The order of the levels of a one-electron model of Pt²⁵⁺

In the continuum in three dimensions, H = −½∇² + V(r) in atomic units, with V(r) = −(26 + 52/(1 + 5.4(e^(1.4r) − 1)))/r. The parameters are round model values. A level's label starts with its number of radial nodes plus ℓ + 1. In what order do the bound levels come, as 53 spin-½ particles fill them, and how short a proof does each step have?

Bounds are rounded outwards (lower ones down, upper ones up), and each staircase's heights away from the curve that it bounds, sometimes with an extra margin. Gaps between levels come from the printed numbers.

At a fixed energy ε, w = √r times the radial function obeys w″ = Qw in the variable ln r, with Q = (ℓ + ½)² + 2r²(V − ε). By Sturm's theorem its zeros count the sector's levels below ε, and raising Q can only remove zeros. So a staircase above Q can prove that one level is below ε, and a staircase below Q that the next is above. The table lists consecutive levels from a validated integration, leaving out the deepest, with the running number of states. It then gives the gap to the next level, between the middles of their intervals and relative to the lower one's binding energy, a separating ε, and the fewest steps found for the two staircases, with at most 60 each and round radii.

level | E between | states | gap | ε | steps
3s | −156.39 and −156.38 | 12 | 4.6% | – | none found
3p | −149.23 and −149.22 | 18 | 9.0% | −140 | 47 + 40
3d | −135.8 and −135.7 | 28 | 53% | −114 | 10 + 8
4s | −63.83 and −63.82 | 30 | 5.2% | – | none found
4p | −60.54 and −60.53 | 36 | 9.9% | – | none found
4d | −54.55 and −54.54 | 46 | 14% | −49 | 22 + 21
4f | −47.03 and −47.02 | 60 | 32% | −42 | 11 + 17
5s | −31.75 and −31.74 | 62 | 4.9% | – | none found
5p | −30.18 and −30.17 | 68 | 9.3% | – | none found
5d | −27.36 and −27.35 | 78 | – | – | –
In this model the 53 particles leave seven places free in 4f.

Two of these pairs of staircases are written out below. On a step of height ±k², let a be k times its length in ln r. Then y = w′/w becomes k(y + k tanh a)/(k + y tanh a) for +k², and k(y − k tan a)/(k + y tan a) for −k². A finite first step starts w at y = k, and the last step adds a zero if it's entered with y < −k. A wall is an infinitely high step, which starts w at zero or ends the count. Each row gives the radius where a step ends, its height (proved in interval arithmetic), a, the new y and the zeros so far. The proof itself uses unrounded a and y.

For 3d < −114, Q = 6.25 − 52r + 228r² − 520r/(27e^(1.4r) − 22), and a staircase above Q must give at least one zero:
r | height | a | y | zeros
0.036 | 6.26 | – | 2.502 | 0
0.056 | 1.75 | 0.5845 | 1.603 | 0
0.074 | 0.01 | 0.02787 | 1.110 | 0
0.092 | −1.19 | 0.2375 | 0.6788 | 0
0.115 | −2.09 | 0.3226 | 0.1690 | 0
0.19 | −2.86 | 0.8491 | −1.574 | 0
0.24 | −1 | 0.2336 | −2.897 | 0
0.31 | 3.85 | 0.5022 | −6.303 | 0
0.49 | 27.46 | 2.399 | 6.271 | 1
∞ | wall | – | – | 1

For 4s > −114, Q = 0.25 − 52r + 228r² − 520r/(27e^(1.4r) − 22), and a staircase below Q must give at most three zeros:
r | height | a | y | zeros
0.00115 | 0.07 | – | 0.2646 | 0
0.0032 | −0.24 | 0.5014 | −0.003025 | 0
0.0062 | −0.68 | 0.5454 | −0.5045 | 0
0.012 | −1.49 | 0.8061 | −3.121 | 0
0.044 | −5.01 | 2.908 | −1.945 | 1
0.28 | −9.32 | 5.650 | 0.2030 | 3
0.37 | −4.55 | 0.5945 | −1.164 | 3
∞ | 3.97 | – | k ≈ 1.992 | 3

For 4f < −42, Q = 12.25 − 52r + 84r² − 520r/(27e^(1.4r) − 22), and a staircase above Q must give at least one zero:
r | height | a | y | zeros
0.089 | 12.26 | – | 3.501 | 0
0.135 | 2.9 | 0.7095 | 2.014 | 0
0.17 | 0.15 | 0.08928 | 1.400 | 0
0.21 | −1.37 | 0.2473 | 0.8483 | 0
0.25 | −2.64 | 0.2833 | 0.3257 | 0
0.39 | −3.46 | 0.8272 | −1.425 | 0
0.46 | −2.02 | 0.2346 | −2.321 | 0
0.54 | 0.76 | 0.1398 | −3.491 | 0
0.66 | 7.07 | 0.5336 | −6.109 | 0
0.93 | 30.29 | 1.887 | 14.14 | 1
∞ | wall | – | – | 1

For 5s > −42, Q = 0.25 − 52r + 84r² − 520r/(27e^(1.4r) − 22), and a staircase below Q must give at most four zeros:
r | height | a | y | zeros
0.00095 | 0.1 | – | 0.3162 | 0
0.00225 | −0.1 | 0.2727 | 0.1780 | 0
0.0042 | −0.4 | 0.3947 | −0.07650 | 0
0.0062 | −0.7 | 0.3258 | −0.3707 | 0
0.0097 | −1.2 | 0.4903 | −1.166 | 0
0.014 | −1.8 | 0.4923 | −3.532 | 0
0.032 | −4 | 1.653 | 0.9239 | 1
0.045 | −5.4 | 0.7922 | −1.021 | 1
0.061 | −6.9 | 0.7991 | −6.194 | 1
0.115 | −10.8 | 2.084 | −0.08254 | 2
0.15 | −12.6 | 0.9432 | −5.140 | 2
0.51 | −16.1 | 4.910 | 2.012 | 4
0.61 | −12.5 | 0.6330 | −0.4105 | 4
0.7 | −7.9 | 0.3868 | −1.654 | 4
0.86 | −2.3 | 0.3122 | −3.307 | 4
2 | 11 | 2.799 | −1.493 | 4
∞ | 229.7 | – | k ≈ 15.16 | 4